Two-dimensional Be³⁺ in an anisotropic trap, odd in z: a lower bound from the local energy, built term by term

An electron moves in the xz plane at distance r from a charge 4 fixed at the origin, and at distance ρ from the z axis. A harmonic trap centred on the origin has frequency 6 along z and 20 across. E is the lowest level that is odd in z. In atomic units
  H = −∇²/2 + V, with V = −4/r + 200ρ² + 18z².
A large variational calculation gives E ≈ 7.6794 (computed). The task is to prove a lower bound without a basis set.

The configurations are 0 ≤ ρ ≤ r, and V = −4/r + 18r² + 182ρ². The lowest state is unique and has no nodes beyond those that its symmetry forces, so it is χ times a function of r and ρ², where χ = z. As ∇²χ = 0, ∇²(χf) = χΔf, where Δf = ∇²f + 2∇χ·∇f/χ. Then, off the axis,
  |∇r|² = 1, |∇ρ|² = 1, ∇r·∇ρ = ρ/r, Δr = 3/r, Δρ = 0.

The local energy of φ = χ exp(−S) is
  W = Hφ/φ = V + ΔS/2 − |∇S|²/2.
For any state ψ of this form, integration by parts gives ⟨ψ|H − W|ψ⟩ = ∫|∇ψ − ψ∇φ/φ|²/2 ≥ 0, so E ≥ inf W (Barta's inequality). Here S must be finite inside the region. It may have cusps, but no kink across a line, which would add a delta function to W. W is concave in the coefficients of S, so optimizing them is a convex problem with one constraint for each configuration, and only a few constraints are active. Adding a multiple of f to S changes W at the rate Δf/2 − ∇S·∇f. It can raise the best bound by at most its coefficient times the sum of these rates, weighted by the active constraints' Lagrange multipliers. Limits are for ε → 0⁺. Where W diverges, the constraint is that its leading coefficient is not negative, and the rates are those of that coefficient. The rates use the printed coefficients. Multipliers and optimized values are only computed. The multipliers add up to 1, apart from those where W diverges, and negligible ones are left out. “Proved” means that W ≥ the bound, with its denominators cleared, was verified rigorously for all configurations by Bernstein subdivision. Proved bounds are rounded down, and the gaps and their percentages come from the bounds and E as printed.

Start with S = αr, for which
  W = (3α − 8)/(2r) − α²/2 + 18r² + 182ρ².
With α = 4, E ≥ −0.2 is proved, which leaves a gap of 7.9 to the computed E.
At the optimum, the active constraint is:
  (1) r = 0.38, ρ = 0 (along the axis): multiplier 1
Constraint (1) lies on ρ = 0, where
  W = (3α − 8)/(2r) − α²/2 + 18r².

Each new term comes from a scan of simple ones, with constants sized from the variational wave function. Every candidate in turn is added, with all the coefficients roughly optimized, and one is picked by how much of the gap it closes, with a penalty for a long Δf. The other candidates shown are sampled afterwards, favouring those that gain, but leaving out any that beat it or nearly tie. Pairs of the candidates shown are tried too, though some may be skipped. A pair is kept only if it looks clearly better than those tried that include the term picked and have no tiny coefficient. The search also tries dropping a term that it added earlier, or changing any constant in it. These tries are reported only when they are adopted.

Round 1. About 80 candidates are tried for a term βf, including these:
  f = (r² − ρ²)/(0.3 + r), Δf = 6/(0.3 + r) − 7r/(0.3 + r)² + 7ρ²/(r(0.3 + r)²) + 2r²/(0.3 + r)³ − 2ρ²/(0.3 + r)³.
  f = rρ²/(0.1 + r), Δf = 2r/(0.1 + r) + 7ρ²/(r(0.1 + r)) − 9ρ²/(0.1 + r)² + 2rρ²/(0.1 + r)³.
  f = rρ²/(0.2 + r²), Δf = 2r/(0.2 + r²) + 7ρ²/(r(0.2 + r²)) − 20rρ²/(0.2 + r²)² + 8r³ρ²/(0.2 + r²)³.
  f = r²/(0.2 + r²), Δf = 40/(1 + 5r²)³.
With all the coefficients optimized again:
  f | rate at (1) | best β | bound
  (r² − ρ²)/(0.3 + r) | −1.2 | −2.0 | 2.3
  rρ²/(0.1 + r) | 0.79 | 7.1 | 5.3
  rρ²/(0.2 + r²) | 1.1 | 4.8 | 5.0
  r²/(0.2 + r²) | −1.2 | −1.3 | 1.1
Keep rρ²/(0.1 + r), so that S = αr + βrρ²/(0.1 + r).
With β = 7 and α = 3.9, E ≥ 5.2 is proved, which leaves a gap of 2.5.
At the optimum, the active constraints are:
  (1) r = 0.33, ρ = 0 (along the axis): multiplier 0.78
  (2) r = 0.31, ρ = 0.31 (perpendicular to the axis): multiplier 0.22
Constraint (2) lies on r = ρ, where
  W = (3α − 8)/(2ρ) + 200ρ² + 9βρ/(2(0.1 + ρ)) − 9βρ²/(2(0.1 + ρ)²) + βρ³/(0.1 + ρ)³ − (α + 3βρ²/(0.1 + ρ) − βρ³/(0.1 + ρ)²)²/2.

Round 2. About 80 candidates are tried for a term γf, including these:
  f = (r² − ρ²)²/(0.3 + r)², Δf = 2000(9r + 27r² + 33ρ² + 20r³ + 80rρ²)(r² − ρ²)/(r(3 + 10r)⁴).
  f = ρ⁴/(0.1 + r)³, Δf = 12ρ²/(0.1 + r)³ − 33ρ⁴/(r(0.1 + r)⁴) + 12ρ⁴/(0.1 + r)⁵.
  f = ρ⁴/(0.1 + r)², Δf = 12ρ²/(0.1 + r)² − 22ρ⁴/(r(0.1 + r)³) + 6ρ⁴/(0.1 + r)⁴.
  f = r², Δf = 8.
  f = (r² − ρ²)/(0.5 + r²), Δf = 4(3 − 4r² + 16ρ² − 4r⁴ + 16r²ρ²)/(1 + 2r²)³.
  f = ρ⁴/(0.2 + r²), Δf = 12ρ²/(0.2 + r²) − 24ρ⁴/(0.2 + r²)² + 8r²ρ⁴/(0.2 + r²)³.
  f = ρ⁴/(0.05 + r²), Δf = 12ρ²/(0.05 + r²) − 24ρ⁴/(0.05 + r²)² + 8r²ρ⁴/(0.05 + r²)³.
With all the coefficients optimized again:
  f | rates at (1), (2) | weighted sum | best γ | bound
  (r² − ρ²)²/(0.3 + r)² | 0.35, 0 | 0.27 | 2.6 | 5.98
  ρ⁴/(0.1 + r)³ | 0, −9.9 | −2.2 | −0.094 | 5.52
  ρ⁴/(0.1 + r)² | 0, −3.7 | −0.81 | −0.23 | 5.51
  r² | 1.4, −0.70 | 0.94 | 2.0 | 7.19
  (r² − ρ²)/(0.5 + r²) | −0.68, 5.0 | 0.57 | 0.60 | 5.53
  ρ⁴/(0.2 + r²) | 0, −1.7 | −0.37 | −0.43 | 5.49
  ρ⁴/(0.05 + r²) | 0, −4.3 | −0.95 | −0.20 | 5.51
Keep r², so that S = αr + βrρ²/(0.1 + r) + γr².
With γ = 2, β = 6.8 and α = 2.703, E ≥ 7.18 is proved, which leaves a gap of 0.50.
At the optimum, the active constraints are:
  (1) r = 0.42, ρ = 0 (along the axis): multiplier 0.82
  (2) r = 0.41, ρ = 0.41 (perpendicular to the axis): multiplier 0.12
  (3) r = 0.06, ρ = 0 (along the axis): multiplier 0.06

Round 3. About 70 candidates are tried for a term δf, including these:
  f = rρ²/(0.5 + r²), Δf = 2r/(0.5 + r²) + 7ρ²/(r(0.5 + r²)) − 20rρ²/(0.5 + r²)² + 8r³ρ²/(0.5 + r²)³.
  f = (r² − ρ²)²/r², Δf = 4 + 12ρ²/r² − 16ρ⁴/r⁴.
  f = ρ⁴/(0.05 + r²).
  f = rρ²/(0.2 + r²).
The rates are left out, because not all their weighted sums are reliable.
With all the coefficients optimized again:
  f | best δ | bound
  rρ²/(0.5 + r²) | −0.65 | 7.205
  (r² − ρ²)²/r² | −0.14 | 7.371
  ρ⁴/(0.05 + r²) | −0.18 | 7.366
  rρ²/(0.2 + r²) | −0.32 | 7.203
Keep (r² − ρ²)²/r², so that S = αr + βrρ²/(0.1 + r) + γr² + δ(r² − ρ²)²/r².
With δ = −0.14, γ = 2.1, β = 6.69 and α = 2.71, E ≥ 7.36 is proved, which leaves a gap of 0.32.
At the optimum, the active constraints are:
  (1) r = 0.416, ρ = 0.133 (at 19° to the axis): multiplier 0.91
  (2) r = 0.05, ρ = 0 (along the axis): multiplier 0.05
  (3) r = 0.4, ρ = 0.4 (perpendicular to the axis): multiplier 0.04

Round 4. About 70 candidates are tried for a term ηf, including these:
  f = ln(0.5 + r²), Δf = 8/(0.5 + r²) − 4r²/(0.5 + r²)².
  f = ρ⁴/(r³(1 + r)), Δf = 12ρ²/(r³(1 + r)) − 21ρ⁴/(r⁵(1 + r)) − 5ρ⁴/(r⁴(1 + r)²) + 2ρ⁴/(r³(1 + r)³).
  f = r²/(1 + r), Δf = 8/(1 + r) − 7r/(1 + r)² + 2r²/(1 + r)³.
  f = ρ²/(0.1 + r), Δf = 2/(0.1 + r) − 7ρ²/(r(0.1 + r)²) + 2ρ²/(0.1 + r)³.
  f = (r² − ρ²)/(0.5 + r²).
  f = ρ²/(r(1 + r)), Δf = 2/(r(1 + r)) − 5ρ²/(r³(1 + r)) − 5ρ²/(r²(1 + r)²) + 2ρ²/(r(1 + r)³).
  f = ρ²/(r(0.3 + r)), Δf = 2/(r(0.3 + r)) − 5ρ²/(r³(0.3 + r)) − 5ρ²/(r²(0.3 + r)²) + 2ρ²/(r(0.3 + r)³).
With all the coefficients optimized again:
  f | rates at (1), (2), (3) | weighted sum | best η | bound
  ln(0.5 + r²) | −0.84, 7.4, −5.7 | −0.62 | −0.30 | 7.52
  ρ⁴/(r³(1 + r)) | 0.694, 0, −13.8 | 0.080 | no gain (meaning under about 1% of what is left to gain)
  r²/(1 + r) | −0.28, 3.4, −2.3 | −0.18 | −1.3 | 7.51
  ρ²/(0.1 + r) | 0.33, 6.7, −11 | 0.20 | 0.067 | 7.38
  (r² − ρ²)/(0.5 + r²) | −1.4, 5.3, 4.5 | −0.83 | −0.19 | 7.48
  ρ²/(r(1 + r)) | 0.29, 19, −8.5 | 0.87 | 0.018 | 7.39
  ρ²/(r(0.3 + r)) | 0.62, 57, −15 | 2.8 | 0.0057 | 7.39
Keep ln(0.5 + r²), so that S = αr + βrρ²/(0.1 + r) + γr² + δ(r² − ρ²)²/r² + η ln(0.5 + r²).
With η = −0.3, δ = −0.15, γ = 2.57, β = 6.64 and α = 2.755, E ≥ 7.517 is proved, which leaves a gap of 0.16.
At the optimum, the active constraints are:
  (1) r = 0.401, ρ = 0.184 (at 27° to the axis): multiplier 0.54
  (2) r = 0.18, ρ = 0 (along the axis): multiplier 0.3
  (3) r = 0.7, ρ = 0 (along the axis): multiplier 0.14
  (4) r = 0.45, ρ = 0.45 (perpendicular to the axis): multiplier 0.02

Round 5. About 70 candidates are tried for a term ζf, including these:
  f = ρ⁴/(0.1 + r)³.
  f = ρ⁴/(0.3 + r)³, Δf = 12ρ²/(0.3 + r)³ − 33ρ⁴/(r(0.3 + r)⁴) + 12ρ⁴/(0.3 + r)⁵.
  f = ρ², Δf = 2.
  f = ρ²/(0.1 + r)², Δf = 2/(0.1 + r)² − 14ρ²/(r(0.1 + r)³) + 6ρ²/(0.1 + r)⁴.
  f = ρ⁴/(0.1 + r)⁴, Δf = 12ρ²/(0.1 + r)⁴ − 44ρ⁴/(r(0.1 + r)⁵) + 20ρ⁴/(0.1 + r)⁶.
The rates are left out, because not all their weighted sums are reliable.
With all the coefficients optimized again:
  f | best ζ | bound
  ρ⁴/(0.1 + r)³ | 0.18 | 7.534
  ρ⁴/(0.3 + r)³ | 0.45 | 7.530
  ρ² | 0.76 | 7.540
  ρ²/(0.1 + r)² | 0.032 | 7.575
  ρ⁴/(0.1 + r)⁴ | 0.052 | 7.532
Keep ρ²/(0.1 + r)², so that S = αr + βrρ²/(0.1 + r) + γr² + δ(r² − ρ²)²/r² + η ln(0.5 + r²) + ζρ²/(0.1 + r)².
With ζ = 0.03, η = −0.28, δ = −0.1, γ = 2.528, β = 6.618 and α = 2.686, E ≥ 7.57 is proved, which leaves a gap of 0.11.

In all, S = 2.686r + 6.618rρ²/(0.1 + r) + 2.528r² − 0.1(r² − ρ²)²/r² − 0.28 ln(0.5 + r²) + 0.03ρ²/(0.1 + r)²
gives E ≥ 7.57. The gap is 1.4% of the first one. Optimized, all the terms give 7.575, and leaving out one that was added earlier would give:
  without rρ²/(0.1 + r): 5.89
  without r²: 6.49
  without (r² − ρ²)²/r²: 7.46
  without ln(0.5 + r²): 7.41